Bounds on the charge gap of a 10-site piece of the triangular lattice in the Hubbard model

The sites, with one orbital each, lie on a triangular grid:

   1   2   3
 4   5   6   7   8
               9  10

The 16 nearest-neighbour bonds are 1–2–3, 4–5–…–10, 1–4, 1–5, 2–5, 2–6, 3–6, 3–7, 7–9 and 8–10. The Hamiltonian is H = −t Σ hᵢⱼ + U Σ nᵢ↑nᵢ↓, where hᵢⱼ = Σσ (c†ᵢσ cⱼσ + h.c.) hops along a bond. Here t = −1 and U = 6, so energies are in units of |t|.

E(N) is the lowest energy of this finite lattice model with N electrons and any spin. We bound Δ = E(11) + E(9) − 2E(10).

Bounds are rounded outwards (lower ones down, upper ones up). Differences and percentages come from the printed numbers.

The one-electron levels are −2.092, −1.775, −1.426, −1, −0.734, −0.471, 0, 1.480, 2.573 and 3.445, so 10 free electrons close a shell below a gap of 0.263. Site by site, the frontier orbitals are (0.25, 0.20, −0.49, −0.51, 0.12, −0.04, 0.19, 0.19, 0.19, −0.52) at −0.734 and (0.48, 0.24, 0.42, 0.03, −0.50, −0.52, 0.08, 0.03, 0.03, −0.12) at −0.471.

energy | N = 9 | N = 10 | N = 11 | second difference
free electrons | −13.320 | −14.054 | −14.525 | 0.263
least interaction energy | 0 | 0 | 6 | 6
best determinant found (upper bounds) | −5.467 | −3.853 | 0.054 | 2.293
Lanczos vector (upper bounds) | −6.688 | −4.824 | −1.246 | 1.714

The Lanczos vectors have spins 1/2, 0 and 1/2. To prove Δ > 0, lower bounds on E(9) and E(11) must add up to more than 2×(−4.824) = −9.648. For each N we minimize ⟨H⟩ over moments for which ⟨A†B⟩ is a positive semidefinite matrix and ⟨A†(Σnᵢ − N)⟩ = 0, averaging over the symmetry (8↔9), and verify the dual solution in interval arithmetic. For N = 9 and 11 every multiplet has a member with total Sᶻ = ½, so that is fixed too. Rung 0 draws A and B from 1, cᵢσ, nᵢ, nᵢ↑nᵢ↓, cᵢ↑cᵢ↓ and the spins Sᵢ, and each later rung adds a family, all together with adjoints, spin-rotated images and i ↔ j.

rung | added | most moments | seconds | E(9) ≥ | E(10) ≥ | E(11) ≥ | Δ ≥ | Δ ≤
0 | – | 505 | 0.4 | −13.144 | −13.678 | −8.485 | −11.981 | 19.422
1 | nᵢ↓cᵢ↑ on the 10 sites | 725 | 0.8 | −8.889 | −7.159 | −3.167 | −2.408 | 6.384
2 | Sᶻᵢcⱼ↑ + S⁻ᵢcⱼ↓ on the 16 bonds | 2166 | 10 | −7.437 | −5.570 | −2.042 | 0.169 | 3.206
3 | Sᶻᵢcₖ↑ + S⁻ᵢcₖ↓ on the 12 pairs i, k two bonds apart | 4057 | 56 | −7.320 | −5.325 | −1.813 | 0.515 | 2.716
4 | Sᵢ×Sⱼ on the 16 bonds | 4264 | 62 | −7.320 | −5.325 | −1.813 | 0.515 | 2.716

Rung 2 is the first to prove Δ > 0. By the last, 10 electrons are favoured over both 9 and 11 for every chemical potential between −4.824 + 7.320 = 2.496 and −1.813 + 4.824 = 3.011. From rung 3 on, the interaction provably widens the free gap of 0.263. The last brackets on the three energies are 0.632, 0.501 and 0.567 wide, which makes that on Δ 2.201 wide, or 128% of the trial states' |Δ|.

Rung 2 gives these bounds when it is told less about the sector.

rung 2 with | E(9) ≥ | E(10) ≥ | E(11) ≥ | Δ ≥ | Δ ≤
no condition on Sᶻ | −7.451 | −5.570 | −2.083 | 0.114 | 3.206
only ⟨Σnᵢ⟩ = N | −7.451 | −5.570 | −2.083 | 0.114 | 3.206

These are some of the last rung's uncertified moments, with the symmetry-averaged trial states' in brackets.

moment | N = 9 | N = 10 | N = 11
⟨n₁⟩ | 0.901 (0.897) | 1.000 (0.989) | 1.086 (1.031)
⟨n₂⟩ | 0.883 (0.861) | 1.004 (0.996) | 1.112 (1.088)
⟨n₃⟩ | 0.885 (0.846) | 0.997 (1.035) | 1.101 (1.113)
⟨n₄⟩ | 0.922 (0.932) | 1.003 (1.030) | 1.056 (1.058)
⟨n₅⟩ | 0.890 (0.876) | 0.998 (0.989) | 1.126 (1.106)
⟨n₆⟩ | 0.878 (0.850) | 1.003 (0.980) | 1.146 (1.177)
⟨n₇⟩ | 0.884 (0.895) | 1.013 (1.017) | 1.117 (1.149)
Σ⟨nᵢ↑nᵢ↓⟩ | 0.415 (0.463) | 0.692 (0.616) | 1.510 (1.525)

Around other electron numbers, rung 2 gives:

N | E(N) ≥ | E(N) ≤ | Δ ≥ | trial Δ | Δ ≤
6 | −8.604 | −8.070 | – | – | –
7 | −8.879 | −8.381 | −0.346 | 0.839 | 1.835
8 | −8.504 | −7.853 | −0.610 | 0.637 | 1.939
9 | −7.437 | −6.688 | −0.698 | 0.699 | 2.197
10 | −5.570 | −4.824 | 0.169 | 1.714 | 3.206
11 | −2.042 | −1.246 | −0.947 | 0.396 | 1.988
12 | 2.131 | 2.728 | −0.631 | 0.465 | 1.659
13 | 6.867 | 7.167 | −0.174 | 0.636 | 1.236
14 | 12.029 | 12.242 | – | – | –